Conditions for an energy difference from 2-RDM bounds: the valence electrons of [HS···H···H]⁻ with H1 1.37 Å from S and 1.48 Å from H4

The reacting complex [HS···H···H]⁻, with H1 1.37 Å from S and 1.48 Å from H4, in a straight line. Bond lengths in Å: S–H3 1.33. We keep 10 electrons in 7 localized RHF/cc-pVDZ orbitals, and freeze the other 10. Filled in the mean field: 1 = σ(S–H3), 2 = sp(S), 3 = σ(H1–S), 4 = s(H4), 5 = p(S). Empty: 6 = σ*(S–H3), 7 = σ*(H1–S).

H = Σ h_pq E_pq + ½ Σ (pq|rs)(E_pq E_rs − δ_qr E_ps), where E_pq = a_p†a_q + b_p†b_q, and a and b annihilate up and down electrons. Our bounds are for this finite model, defined by these rounded integrals, with h_pq = h_qp, (pq|rs) = (qp|rs) = (rs|pq) and all others zero. Repulsion integrals under 15 were replaced by their mean field. All energies are in millihartree.
h11 = −3661, h22 = −3602, h33 = −3868, h44 = −2196, h55 = −3345, h66 = −2922, h77 = −2822, h12 = −195, h13 = −171, h14 = 1, h16 = −318, h17 = 49, h23 = −215, h24 = 41, h26 = −81, h27 = 116, h34 = −3, h36 = −64, h37 = 196, h47 = −358, h67 = −65
(11|11) = 626, (11|22) = 363, (11|33) = 370, (11|44) = 183, (11|55) = 388, (11|66) = 539, (11|77) = 315, (22|22) = 570, (22|33) = 373, (22|44) = 175, (22|55) = 440, (22|66) = 385, (22|77) = 330, (33|33) = 626, (33|44) = 272, (33|55) = 407, (33|66) = 368, (33|77) = 520, (44|44) = 492, (44|55) = 191, (44|66) = 182, (44|77) = 346, (55|55) = 456, (55|66) = 380, (55|77) = 341, (66|66) = 519, (66|77) = 313, (77|77) = 532
(12|12) = 20, (13|13) = 18, (15|15) = 25, (16|16) = 128, (23|23) = 21, (25|25) = 73, (26|26) = 45, (27|27) = 30, (35|35) = 34, (36|36) = 20, (37|37) = 114, (47|47) = 61, (56|56) = 20
(11|12) = 29, (11|13) = 32, (11|16) = −49, (11|26) = 63, (11|34) = −15, (11|36) = 28, (11|37) = −53, (11|47) = 46, (22|16) = 84, (22|26) = −15, (22|27) = 20, (22|34) = −21, (22|36) = −15, (22|37) = −77, (22|47) = 53, (22|67) = 23, (33|13) = 15, (33|16) = 64, (33|17) = −25, (33|23) = 32, (33|24) = −15, (33|27) = −53, (33|36) = 21, (33|37) = 24, (33|47) = 81, (44|27) = −22, (44|34) = 19, (44|37) = 62, (44|47) = −72, (55|12) = 17, (55|16) = 65, (55|23) = 20, (55|34) = −16, (55|37) = −60, (55|47) = 51, (66|13) = 18, (66|16) = −49, (66|26) = 39, (66|34) = −15, (66|36) = 16, (66|37) = −54, (66|47) = 45, (77|16) = 48, (77|17) = −20, (77|27) = −42, (77|34) = 25, (77|37) = 85, (77|47) = 56
(12|16) = 16, (12|26) = 25, (13|36) = 16, (15|25) = 19, (15|56) = 18, (16|37) = −21, (23|26) = −17, (23|27) = −20, (23|37) = −15, (25|35) = 25, (25|56) = 15, (26|27) = 18, (34|37) = 32, (35|57) = −18

Let Δ be the energy of the lowest doublet with 11 electrons less that of the lowest singlet with 10, which is the energy of attaching an electron within these orbitals. The difference of two lower bounds only estimates Δ. A rigorous window takes each lower bound against the other state's upper bound, so its width is the sum of the two gaps. Which conditions narrow it? The variational 2-RDM (two-electron reduced density matrix) lower bound, or bootstrap, is a semidefinite program. Its unknowns are the one- and two-body moments (expectation values), and it minimizes ⟨H⟩ under conditions that the true state meets. The moments that it finds, the minimizer, need not be those of any state. They can be taken real, and averaged over spin rotations and the changes of orbitals' signs that leave H unchanged. For an open shell, averaging over rotations makes the program smaller but the bound weaker. We start with the sum rules ⟨N⟩ = 10, ⟨E_pq N⟩ = 10⟨E_pq⟩ and ⟨S²⟩ = 0 for the singlet, or ⟨N⟩ = 11, ⟨E_pq N⟩ = 11⟨E_pq⟩ and ⟨S²⟩ = ¾ for the doublet, and with ⟨O†O⟩ ≥ 0 for every O that removes two electrons (the P condition), adds two (Q) or moves one (G). At each step we try further conditions, going on to larger ones, up to a limit, if none gains much. We shortlist them by their results, and from that list keep for both states the cheapest that narrows the window at least three quarters as much as the best. Where a cost differs between the states we give the larger.

For orbital 1, say, n1 = E11, m1 = 2 − n1, S1 is its spin, and z1, s1 and d1 project on zero, single and double occupation. Numbers are computed in floating point unless they are called proved. Proved bounds are rounded outwards. Unproved energies and gains can be off by 1 in their last digit, as we round them so that they add up. Working uses the printed numbers, an expectation value given without working uses the unrounded moments, and a 0 may be a small number rounded.

The upper bounds come from trial states. Their main configurations are given as the number of electrons in each orbital, with their weights rounded down.
With 10 electrons, the lowest singlet eigenvector is at −18335.638, with 2222200 97.9%, 0222220 0.90%, 2202202 0.53%, 2220202 0.25%, 2022220 0.08%, 1122220 0.05%.
With 11 electrons, the lowest doublet eigenvector is at −17779.882, with 2222210 87.6%, 2222201 8.2%, 2212211 0.97%, 2221211 0.92%, 1222220 0.82%, 2202212 0.55%.
They put Δ at 555.756.

Step 1. P, Q and G leave gaps of 0.697 and 0.744. So the difference of the two lower bounds has an error of −0.047, and the window on Δ has width 1.441.

We look at the singlet. We show a few of the moments, rounded, in units of 10⁻⁵. We mostly pick ones that differ a lot from the trial state's, or that a test below depends on.
moment | meaning | trial state | minimizer
m1n7 | holes in σ(S–H3) times electrons in σ*(H1–S) | 103 | 753
m4m5 | holes in s(H4) times holes in p(S) | 0 | 94
m4n6 | holes in s(H4) times electrons in σ*(S–H3) | 17 | 502
n6n7 | electrons in σ*(S–H3) times electrons in σ*(H1–S) | 134 | 1122
E63² | a pair from σ(H1–S) to σ*(S–H3) | −2231 | −4701
E74² | a pair from s(H4) to σ*(H1–S) | −10130 | −10504
E61E73 | electrons from σ(S–H3) to σ*(S–H3) and from σ(H1–S) to σ*(H1–S) | 4379 | 5056
Against the trial state, the minimizer changes the terms of H that move no electrons by +1.37. Among the others, it saves most on moving a pair from σ(H1–S) to σ*(S–H3) (−0.49), then two electrons from σ(S–H3) and σ(H1–S) to σ*(S–H3) and σ*(H1–S) (−0.28), then a pair from s(H4) to σ*(H1–S) (−0.23).
With K = n6 + n7 electrons excited, ⟨K(K − 1)⟩/⟨K⟩ would be 1 for double excitations alone. It is 1.02 in the trial state and 1.46 in the minimizer, whose excitations come in larger bunches.

To find the numbered tests, we scan thousands of simple inequalities at the minimizer, and pick a few that it breaks, favouring short ones with a large estimated gain.

Erdahl's T2 condition is ⟨O†O + OO†⟩ ≥ 0 for any sum O of products of a creator followed by two annihilators. The three-body terms cancel. T2′ extends T2 by letting each of its two squares add its own single annihilators, on any of the same orbitals, to O.
(1) This tests the amplitude for moving a pair from s(H4) to σ*(H1–S) with the T2′ operators u = E54a4, v = E57a7 and w = m4a5, writing (u,v) for ⟨u†v + vu†⟩.
(u,u) = ⟨½ m5 + z4 − ½ m4m5⟩ = ½(56) + 280 − ½(94) = 261
(v,v) = ⟨1 − ½ m5 − n7 + d7 + ½ m5n7⟩ = 100000 − ½(56) − 1917 + 899 + ½(99) = 99003.5
(w,w) = ⟨m4 + 2 z4⟩ = 586 + 2(280) = 1146
(u,v) = ⟨½ E74²⟩ = ½(−10504) = −5252
(u,w) = ⟨E54²⟩ = −43
(v,w) = 0
For O = 19u + v + w, (O,O) = 361(261) + 99003.5 + 1146 + 38(−5252) + 38(−43) + 2(0) = −6839.5, which is impossible. The trial state gives 9959.

We look at the doublet. The unit is now 10⁻⁴.
moment | meaning | trial state | minimizer
n7 | electrons in σ*(H1–S) | 1200 | 1250
S3·S6 | spin correlation of σ(H1–S) and σ*(S–H3) | 2 | 15
S6·S7 | spin correlation of σ*(S–H3) and σ*(H1–S) | −6 | −19
E76 | an electron from σ*(S–H3) to σ*(H1–S) | 2677 | 2761
E61² | a pair from σ(S–H3) to σ*(S–H3) | −135 | −176
Against the trial state, the minimizer changes the terms of H that move no electrons by +1.21. Among the others, it saves most on moving an electron from σ*(S–H3) to σ*(H1–S) (−0.64), then a pair from σ(S–H3) to σ*(S–H3) (−0.53), then a pair from σ(H1–S) to σ*(H1–S) (−0.26).

T1 is like T2, but for products of three annihilators. Braces limit O to some orbitals. Three sets in braces give the orbitals for each of O's three factors. Doublet or quartet limits O to that spin. We can ask that a few orbitals have a positive reduced density matrix, with only the electron numbers and spins that the other orbitals can complete. Its higher moments are new unknowns, shared with any other condition on those orbitals.
A condition's cost is its number of Lagrange multipliers: one for an equation or inequality, and r(r + 1)/2 for each spin block with r rows, which makes 3724 for P, Q and G. Its gain is the rise in the bound when we add it and solve again.
To search for good orbitals for a type of condition, we estimate the gains of many choices for one state, solve with up to three of the most promising, and list the best for that state. Other candidates may just take the orbitals of a numbered test. In all we solve with 13 conditions, and list 5.
condition | cost | singlet's gain | doublet's gain | error | width
density matrix of {4,5,7} | 91 | 0.005 | 0.000 | −0.052 | 1.436
T1 on {1,3,6,7} | 220 | 0.003 | 0.091 | +0.041 | 1.347
quartet T2 on {1,3,6,7} | 300 | 0.126 | 0.073 | −0.100 | 1.242
T1 on {1,6}{1,6,7}{2,3,6,7} | 328 | 0.003 | 0.106 | +0.056 | 1.332
T2′ on {1,3,6,7}†{6}{3,6,7} | 442 | 0.005 | 0.168 | +0.116 | 1.268
We keep quartet T2 on {1,3,6,7}, and the gaps become 0.571 and 0.671. The window is narrower, but the two errors cancel less well than before.

Step 2. The doublet has the larger gap.
moment | meaning | trial state | minimizer
n7 | electrons in σ*(H1–S) | 1200 | 1245
S3·S6 | spin correlation of σ(H1–S) and σ*(S–H3) | 2 | 17
S6·S7 | spin correlation of σ*(S–H3) and σ*(H1–S) | −6 | −26
E76 | an electron from σ*(S–H3) to σ*(H1–S) | 2677 | 2754
E61² | a pair from σ(S–H3) to σ*(S–H3) | −135 | −160

The negative eigenvalues of the whole T1 matrix, over spin orbitals, add up to −112 in those units, with most weight on products of the orbitals 367 (20%), 667 (15%), 377 (13%) and 366 (11%). Those of T2 add up to −655, led by 6†37 (9%), 7†67 (9%), 7†66 (7%) and 3†36 (6%).

We solve with 11 conditions, and list 5.
condition | cost | singlet's gain | doublet's gain | error | width
T1 on {3,6,7} | 37 | 0.000 | 0.004 | −0.096 | 1.238
T2 on {1,3,7}†{6,7}{3,6,7} | 345 | 0.000 | 0.081 | −0.019 | 1.161
T2 on {3,7}†{2,3}{1,4,7} | 378 | 0.017 | 0.000 | −0.117 | 1.225
T2′ on {1,3,6,7}†{6}{3,6,7} | 442 | 0.000 | 0.103 | +0.003 | 1.139
density matrix of {1,3,6,7} | 507 | 0.291 | 0.424 | +0.033 | 0.527
We keep the density matrix of {1,3,6,7}, and the gaps become 0.280 and 0.247.

Step 3. The singlet has the larger gap. The unit is now 10⁻⁵.
moment | meaning | trial state | minimizer
m4m5 | holes in s(H4) times holes in p(S) | 0 | 103
m4n6 | holes in s(H4) times electrons in σ*(S–H3) | 17 | 194
n6n7 | electrons in σ*(S–H3) times electrons in σ*(H1–S) | 134 | 392
S1·S4 | spin correlation of σ(S–H3) and s(H4) | 0 | 4
E74² | a pair from s(H4) to σ*(H1–S) | −10130 | −10396

(2) This tests the amplitude for moving a pair from σ(S–H3) to p(S) with the T2 operators u = E51a4, v = E54a1 and w = E14a5.
(u,u) = ⟨m5 + ½ m1m4 − ½ m1m5 − ½ m4m5 − 2 S1·S5⟩ = 22
(v,v) = ⟨m5 + ½ m1m4 − ½ m1m5 − ½ m4m5 − 2 S4·S5⟩ = 20
(w,w) = ⟨m1 − ½ m1m4 − ½ m1m5 + ½ m4m5 − 2 S1·S4⟩ = 2007
(u,v) = ⟨−½ m5 − ¼ m1m4 + ¼ m1m5 + ¼ m4m5 − S1·S4 + S1·S5 + S4·S5⟩ = −15
(u,w) = ⟨−½ E51²⟩ = −159
(v,w) = ⟨−½ E51²⟩ = −159
For O = 6u + 6v + w, (O,O) = 36(22) + 36(20) + 2007 + 72(−15) + 12(−159) + 12(−159) = −1377, which is impossible. The trial state gives 389.

We solve with 32 conditions, and list 11. From a long list like this one we also drop some at random, but never the best of all for that state.
condition | cost | singlet's gain | doublet's gain | error | width
(2) with any coefficients | 6 | 0.005 | 0.000 | +0.028 | 0.522
(2) for every choice of orbitals | 210 | 0.005 | 0.000 | +0.028 | 0.522
T1 on {2,3,4,7} | 220 | 0.011 | 0.044 | +0.066 | 0.472
T2 on {2,3,6}†{1,6}{2,3} | 378 | 0.000 | 0.002 | +0.035 | 0.525
density matrix of {1,2,6,7} | 507 | 0.070 | 0.103 | +0.066 | 0.354
T2 on {1,4,5}†{4,5}{1,4,6} | 681 | 0.009 | 0.000 | +0.024 | 0.518
T1 on {1,2,3,4,7} | 875 | 0.040 | 0.073 | +0.066 | 0.414
density matrices of {1,2,6,7} and {1,4,5,6} | 1014 | 0.080 | 0.104 | +0.057 | 0.343
quartet T2 on {1,2,3,6,7} | 1275 | 0.073 | 0.024 | −0.016 | 0.430
T2 on {2,3,4}†{1,2,3,4}{2,3,4,6} | 2880 | 0.005 | 0.000 | +0.028 | 0.522
all of T1 | 6958 | 0.098 | 0.131 | +0.066 | 0.298
We keep the density matrix of {1,2,6,7}, and the gaps become 0.210 and 0.144. The window is narrower, but the two errors cancel less well than before.

Step 4. The singlet has the larger gap. The unit is now 10⁻⁶.
moment | meaning | trial state | minimizer
z5 | p(S) empty | 253 | 292
m4n6 | holes in s(H4) times electrons in σ*(S–H3) | 170 | 1050
n6n7 | electrons in σ*(S–H3) times electrons in σ*(H1–S) | 1342 | 2849
S5·S7 | spin correlation of p(S) and σ*(H1–S) | 0 | −27
E74² | a pair from s(H4) to σ*(H1–S) | −101300 | −103697

(3) The spin of p(S) can't pair fully with σ(S–H3), σ*(S–H3) and σ*(H1–S) at once. They have spin j ≤ 3/2, and its product with a spin ½ is at least −(j + 1)/2. So S5·(S1 + S6 + S7) ≥ −(5/4) s5.
⟨(5/4) s5 + S1·S5 + S5·S6 + S5·S7⟩ = (5/4)(5) + (−2) + (−9) + (−27) ≈ −32, which is impossible. The trial state gives 0.

(4) W = S5·S6 − 2 S3·S5 vanishes unless p(S) has an unpaired electron. If only orbital 6 has one too, W ≥ −¾, and if only 3 has, W ≥ −½. If both have, W is −¼ in the quartet and ¼ ± ½√7 in the doublets. So, rounding down, W ≥ −(9/8) s5.
⟨(9/8) s5 + S5·S6 − 2 S3·S5⟩ = (9/8)(5) + (−9) − 2(25) ≈ −53, which is impossible. The trial state gives 0.

We solve with 11 conditions, and list 8.
condition | cost | singlet's gain | doublet's gain | error | width
(4) alone | 1 | 0.002 | 0.000 | +0.064 | 0.352
density matrix of {3,5,6} | 91 | 0.003 | 0.000 | +0.063 | 0.351
density matrix of {1,2,3,7} | 507 | 0.067 | 0.016 | +0.015 | 0.271
density matrix of {1,5,6,7} | 507 | 0.015 | 0.000 | +0.051 | 0.339
T2′ on {3,4}†{1,3,4,7}{3,4,6,7} | 1806 | 0.003 | 0.000 | +0.063 | 0.351
T1 on {1,2,3}{1,3,4,6,7}{2,3,4,6,7} | 2143 | 0.048 | 0.036 | +0.054 | 0.270
quartet T2 on {1,2,3,4,6,7} | 4095 | 0.101 | 0.062 | +0.027 | 0.191
T2 on {2,3,4}†{1,2,3,6}{2,3,4,6,7} | 5274 | 0.024 | 0.003 | +0.045 | 0.327
We keep quartet T2 on {1,2,3,4,6,7}, and the gaps become 0.109 and 0.082.

Step 5. The singlet has the larger gap. The unit is now 10⁻⁵.
moment | meaning | trial state | minimizer
m4n6 | holes in s(H4) times electrons in σ*(S–H3) | 17 | 58
m5n7 | holes in p(S) times electrons in σ*(H1–S) | 3 | 65
n6n7 | electrons in σ*(S–H3) times electrons in σ*(H1–S) | 134 | 234
E73² | a pair from σ(H1–S) to σ*(H1–S) | −14615 | −14688
E74² | a pair from s(H4) to σ*(H1–S) | −10130 | −10268

We solve with 10 conditions, and list 5.
condition | cost | singlet's gain | doublet's gain | error | width
density matrix of {1,4,6,7} | 507 | 0.028 | 0.047 | +0.046 | 0.116
quartet T2 on {1,3,4,5,6,7} | 4095 | 0.001 | 0.000 | +0.026 | 0.190
T2 on {2,3,5,7}†{2,3,5}{3,4,5,6,7} | 6636 | 0.002 | 0.000 | +0.025 | 0.189
all of T1 | 6958 | 0.040 | 0.026 | +0.013 | 0.125
T2′ on {2,3,4,5,7}†{4,7}{2,3,4,5,6,7} | 7363 | 0.001 | 0.000 | +0.026 | 0.190
We keep the density matrix of {1,4,6,7}, and the gaps become 0.081 and 0.035. The window is narrower, but the two errors cancel less well than before.

For comparison, P, Q and G would leave 0.317 and 0.280 with all of T1 at a cost of 6958, or 0.005 and 0.004 with all of T2′ at a cost of 74781.

For the member of the multiplet with Sz = S, which S₊ annihilates, instead of the average over rotations, P, Q and G alone would cost 10675 and leave an energy gap of 0.019 for the doublet.

For the conditions that we kept, the Lagrange multipliers write H as a constant plus terms with nonnegative expectation values (a sum-of-squares certificate, too long to print). Rounding them and the trial states, checking in exact arithmetic and rounding the result outwards proves −18335.720 ≤ E(singlet) ≤ −18335.638 and −17779.918 ≤ E(doublet) ≤ −17779.881.
So 555.720 ≤ Δ ≤ 555.839.